Hydrogen in a spherical cavity: Temple and Lehmann bounds

In atomic units, H = −½∇² − 1/r acts in the 3D continuum region r < 2, with ψ = 0 at r = 2. Enclose E, the lowest level with ℓ = 1. Levels are counted within that sector.

Bounds, including intermediate ones, are rounded outwards (lower ones down, upper ones up). Gaps and percentages come from the printed numbers.

If E < ρ ≤ E₂, the second level, then (H − E)(H − ρ) ≥ 0. That gives Temple's E ≥ ⟨H⟩ − variance/(ρ − ⟨H⟩) whenever ⟨H⟩ < ρ. Removing the wall at r = 2 lowers every level, to the Coulomb level n = 1 + 2 = 3, so E₂ ≥ −1²/(2·3²) ≥ −0.05556. A share 0.13 of the kinetic energy holds −1/r above its level n = 2, −0.125/0.13. The other 0.87 sees the empty cavity, whose second level exceeds 7.459, so E₂ ≥ 0.87·7.459 − 0.125/0.13 ≥ 5.527. The tangent 1/r ≤ (11/32)/r² + 8/11 turns the empty cavity's Bessel order 3/2 into 5/4. That function's second positive zero exceeds 7.372, so E₂ ≥ 7.372²/8 − 8/11 ≥ 6.066. Rounding down, take ρ = 6.

Put r = 2x and write the radial function as r f(x). On 0 < x < 1,
  Hf = [−x f″ − 4f′ − 4f]/(8x).
The measure is x⁴ dx, and f needs f(1) = 0. The first three basis functions are
  f₁ = 1 − x,  Hf₁ = 1/2
  f₂ = x − x²,  Hf₂ = −(1/2)/x + 3/4 + ½x
  f₃ = x² − x³,  Hf₃ = −5/4 + (7/4)x + ½x²
i, j | ⟨fᵢ, fⱼ⟩ | ⟨fᵢ, Hfⱼ⟩ | ⟨Hfᵢ, Hfⱼ⟩
1, 1 | 1/105 | 1/60 | 1/20
1, 2 | 1/168 | 1/84 | 13/240
2, 2 | 1/252 | 17/1680 | 29/420
1, 3 | 1/252 | 1/112 | 19/336
2, 3 | 1/360 | 17/2016 | 257/3360
3, 3 | 1/495 | 19/2520 | 179/2016

Alone, f₁ has ⟨H⟩ = 7/4 ≈ 1.750 and variance 2.188. Subtracting 2.188/4.25 ≈ 0.515 gives E ≥ 1.235.
The 2×2 secular equation 5ε² − 44ε + 57 = 0 has roots 1.5787 and 7.2214 (rounded up), so E ≤ 1.5787. Lehmann's vector, which maximizes the Temple bound, is near
  f = 3f₁ − 2f₂ = 3 − 5x + 2x²,
  Hf = 1/x − x,
with ⟨H⟩ = 30/19 ≈ 1.578947 and variance 0.03324. Subtracting 0.03324/4.421 ≈ 0.007519 gives E ≥ 1.57142.
The 3×3 secular equation 16ε³ − 396ε² + 2301ε − 2706 = 0 has roots 1.5765, 6.3932 and 16.781 (rounded up), so E ≤ 1.5765. Lehmann's vector is near
  f = 9f₁ − f₂ − 4f₃ = 9 − 10x − 3x² + 4x³,
  Hf = (1/2)/x + 35/4 − (15/2)x − 2x²,
with ⟨H⟩ = 38313/24232 ≈ 1.58109 and variance 0.02863. Subtracting 0.02863/4.419 ≈ 0.00648 gives E ≥ 1.57461.

More polynomials close the gap, which is given relative to Δ = E₂ − E ≈ 4.69:
functions | Ritz upper | Temple with Ritz's vector | Lehmann lower | gap/Δ | seconds
1 | 1.76 | 1.23 | 1.23 | 0.11 | 0.001
2 | 1.5787 | 1.5703 | 1.5715 | 0.0015 | 0.002
3 | 1.5765 | 1.5714 | 1.5747 | 3.8e-4 | 0.003
4 | 1.5760194 | 1.5760132 | 1.5760148 | 9.8e-7 | 0.003
6 | 1.57601878564 | 1.57601878426 | 1.57601878494 | 1.5e-10 | 0.006

The lower bound that each floor gives, with three functions (the last is min Hψ/ψ for a polynomial with one node):
floor | ρ | Lehmann
free atom | −0.05556 | no bound
shared kinetic energy | 5.527 | 1.57414
inverse-square tangent | 6.066 | 1.57490
local energy | 6.26 | 1.57530
At ρ = 6, raising the lower bound from 1.5747 to 1.57601878494 closes 73% of the 3-function gap.

Local-energy bounds on the lowest level at four values of ℓ:
ℓ | lower | upper
0 | −0.1251 | −0.1249
1 | 1.5760 | 1.5761
2 | 3.3275 | 3.3276
3 | 5.3420 | 5.3421
So E lies above the lowest level of ℓ = 0, and below every level of ℓ = 2 and 3.